Two-sided bounds on the π ionization energies of theophylline

Theophylline, C₇H₈N₄O₂, has the SMILES Cn1c(=O)c2[nH]cnc2n(C)c1=O, whose order numbers its heavy atoms. Its heavy atoms are held planar, with these (x, y, z) in Å and their images under x → −x: C1 (0, 1.34, −2.68), N2 (0, 0.76, −1.33), C3 (0, 1.66, −0.23), O4 (0, 2.88, −0.36), C5 (0, 0.94, 1.01), N6 (0, 1.38, 2.32), C7 (0, 0.27, 3.10), N8 (0, −0.86, 2.40), C9 (0, −0.44, 1.10), N10 (0, −1.24, −0.02), C11 (0, −2.69, 0.11), C12 (0, −0.65, −1.28), O13 (0, −1.31, −2.31), H on C1 (0, 2.42, −2.57), H on C1 (0.89, 1.01, −3.23), H on C11 (0, −3.11, −0.90), H on C11 (−0.89, −3.02, 0.66). The other hydrogens lie on the outer bisectors, with N–H = 1.01 Å and C–H = 1.09 Å. π means odd in x. Ĥ is the Coulomb Hamiltonian of 18 π electrons (76 more are frozen) in 11 orbitals: π₁² π₂² π₃² π₄² π₅² π₆² π₇² π₈² π₉² of Hartree–Fock (RHF) in 6-31G, and the lowest 2 of the 6 virtual π combinations closest to the STO-3G space. Its rounded integrals define a finite-basis problem, not the continuum one. Energies are in eV, with totals counted from E(RHF) = −636.998 Eh. The Fock levels are π₁ −18.99 (18% on N10), π₂ −17.35 (23% on N6), π₃ −17.05 (23% on C11), π₄ −15.01 (33% on O4), π₅ −14.96 (27% on H), π₆ −13.02 (23% on N6), π₇ −11.32 (33% on N8), π₈ −11.05 (47% on N2), π₉ −8.96 (32% on C5), π₁₀ 4.05 (25% on C3) and π₁₁ 6.19 (50% on C12). Percentages are uncertified weights of orbitals on atoms (all H together) and, below, of vectors in excitations i → a of the RHF determinant (only the largest are listed).

ψ is the lowest of 1210 ¹A′ states (in Cs). Bound the vertical ionization energies I₁ ≤ I₂ ≤ …, counted within each symmetry, to ²A″ states of C₇H₈N₄O₂⁺ in the same orbitals, with trial spaces of up to n + 1 holes and n particles (1h, 2h1p, …) and sharp floors under higher levels. Bounds are rounded outwards. Widths are taken from the printed bounds; other table entries, intermediate steps and diagnostics use unrounded values.

As exceptions, the intervals for I + ε and comparisons between bounds come from the printed numbers. In the tables, the Ritz value θ₁ is an upper bound, and so is rounded up.

A converged Temple bound fixes ψ's energy at −0.8716. Counted from there, Ritz values θ_j are upper bounds on I_j. Let W be the Gram matrix of their residuals, with W₁₁ = σ₁². Let β_m be level m + 1, rounded down after an untimed diagonalization and proved by a Cholesky factorization, so that I_(m+1) ≥ β_m. If θ_m < β_m, the eigenvalues of the m×m matrix θ_j δ_jk − W_jk/√((β_m − θ_j)(β_m − θ_k)) are lower bounds on I₁ to I_m (Lehmann; Temple for m = 1).

²A″ has 5445 states, beginning with 92% π₉ hole, 69% π₈ hole, 69% π₇ hole and 84% π₆ hole, and β₁ = 10.06, β₂ = 10.56 and β₃ = 12.14. The bare π₉ hole has θ = 8.962 + 0.872, and 35% of its variance is from 2h1p terms; its largest part is 5.1% π₅² π₉ → π₁₁². At 3h2p, θ₁ = 8.431, θ₂ = 10.133, W₁₁ = 1.687, W₂₂ = 2.650 and |W₁₂| = 0.05525. Temple gives I₁ ≥ 8.431 − 1.687/(10.06 − 8.431) ≈ 7.39. For m = 2 the diagonal is 8.431 − 1.687/2.129 = 7.64 and 10.133 − 2.650/0.427 = 3.93, and the coupling 0.05525/√(2.129×0.427) = 0.0579, so I₁ ≥ 3.91 and I₂ ≥ 7.63.
space | size | ms | θ₁ | σ₁ | I₁ ≥ (m = 1) | I₁ ≥ (m = 2) | I₁ ≥ (m = 3) | I₂ without β₁ | I₃ without β₂
1h | 9 | 62 | 9.84 | 5.52 | −125 | – | – | ≤ 11.93 | ≤ 12.20
2h1p | 171 | 65 | 9.24 | 4.83 | −19.11 | – | −25.80 | [−7.56, 10.93] | [1.20, 11.49]
3h2p | 1215 | 240 | 8.44 | 1.30 | 7.39 | 3.91 | 7.97 | [8.77, 10.14] | [9.32, 10.62]
4h3p | 3555 | 4500 | 8.41 | 0.718 | 8.08 | 8.16 | 8.26 | [9.80, 10.08] | [10.15, 10.58]
At 3h2p, m = 3 is 2.2 times as tight as Temple. At 3h2p, m = 2 is 4.3 times looser than Temple.

The best bounds, including those from β, compare with Koopmans' theorem (ε is the Fock level, as rounded) as follows, for the distinct tabulated levels enclosed to within 2 eV:
state | largest part | I | width/I | Koopmans' −ε | I + ε
1 ²A″ | 92% π₉ hole | [8.26, 8.41] | 1.8% | 8.96 | [−0.70, −0.55]
2 ²A″ | 69% π₈ hole | [10.06, 10.08] | 0.20% | 11.05 | [−0.99, −0.97]
3 ²A″ | 69% π₇ hole | [10.56, 10.58] | 0.19% | 11.32 | [−0.76, −0.74]